Is there a gap in a four-state chain with the moves 02 ↔ 20, 03 ↔ 11, 13 ↔ 31 and 23 ↔ 32?

Each site of an infinite chain has the states |0⟩, |1⟩, |2⟩, |3⟩, and H = Σhᵢ, where hᵢ acts on 2 consecutive sites as P₁ + P₂ + P₃ + P₄ + 2P₅, with orthogonal projectors on
P₁: |02⟩ − |20⟩
P₂: 2|03⟩ − |11⟩
P₃: |13⟩ − |31⟩
P₄: 2|23⟩ − 3|32⟩
P₅: |21⟩
Bound Δ, the infimum of the positive spectrum over all finite defects and domain walls between zero-energy states.

Lower bounds on the levels εₘ are rounded down.

The moves conserve the counts N(2) and N(1) + 2N(3). Up to period 3, the repeating patterns on which no term acts are 0, 2, 3, 01 and 001.

On 3 sites, h₁+h₂ splits the strings on which it acts into connected classes. Those with the lowest nonzero levels are:
002 020 200 (and 2 more with this spectrum): [[1,−1,0], [−1,2,−1], [0,−1,1]]/2, eigenvalues 0, 1/2, 3/2
013 031 103 111: [[5,−5,0,0], [−5,13,0,−4], [0,0,8,−4], [0,−4,−4,4]]/10, characteristic polynomial x(x − 1)(25x² − 50x + 14), eigenvalues 0, (5 − √11)/5, 1, (5 + √11)/5
021 201: [[5,−1], [−1,1]]/2, characteristic polynomial x² − 3x + 1, eigenvalues (3 − √5)/2, (3 + √5)/2
023 032 112 203 211: [[105,−60,0,−65,0], [−60,194,−52,0,0], [0,−52,26,0,0], [−65,0,0,169,−52], [0,0,0,−52,286]]/130, characteristic polynomial 325x⁵ − 1950x⁴ + 4060x³ − 3370x² + 899x − 36, eigenvalues 0.0483, 0.392, 1.32, 1.85, …
033 113 131 303 311: [[8,−4,0,0,0], [−4,7,−5,0,0], [0,−5,10,0,−5], [0,0,0,8,−4], [0,0,−5,−4,7]]/10, characteristic polynomial x(10x² − 15x + 4)(10x² − 25x + 14), eigenvalues 0, (15 − √65)/20, (25 − √65)/20, (15 + √65)/20, (25 + √65)/20
123 132 312 (and 1 more with this spectrum): [[8,−12,0], [−12,31,−13], [0,−13,13]]/26, characteristic polynomial x(26x² − 52x + 17), eigenvalues 0, (26 − 3√26)/26, (26 + 3√26)/26

Lower bounds. Let εₘ be the least nonzero level of m consecutive terms with open ends. Terms more than 1 apart commute, so their products are ≥ 0, and ‖h‖ ≤ 2. Squaring the block and adding its translates, as Knabe did, then gives Δ ≥ (mεₘ − 2)/(m − 1), which no length below makes positive. A semidefinite program also looks for a γ for which H² − γH splits into positive m-term pieces and positive distant products, so Δ ≥ γ.
m | largest matrix | εₘ ≥ | in the class of | unknowns in the program | γ | seconds
2 | 5 | 0.0482 | 023 | 5 | fails (≈ −0.65) | 0.04
3 | 16 | 0.0222 | 0123 | 69 | fails (≈ −0.13) | 0.1
4 | 35 | 0.0126 | 01223 | – | not run | 0.1
5 | 128 | 0.00569 | 012223 | – | not run | 0.4

Upper bounds. H maps a finite defect in such patterns only to other shapes and positions of it, and any positive level among these is at least Δ (z is the Bloch phase per step, tried at ±1). A search of hundreds of defects for low levels gave these examples:
- …000 3 000… and …000 11 000… form a closed class, which stays in place. On it 5H = [[4,−2], [−2,1]]. Here there is 1 zero mode, and the next level is 1.
- …222 3 222… only hops, in steps of 1. On it 13H = 13 − 6z − 6z⁻¹. At z = 1 this is 1/13.
- …000 2 000… only hops, in steps of 1. On it 2H = 2 − z − z⁻¹. Its rank is 0 at z = 1 but 1 at z = −1. So a band rises continuously from zero, as about 0.50 times the squared change in wave number.

Hence Δ = 0, and no block of any length could give a positive bound.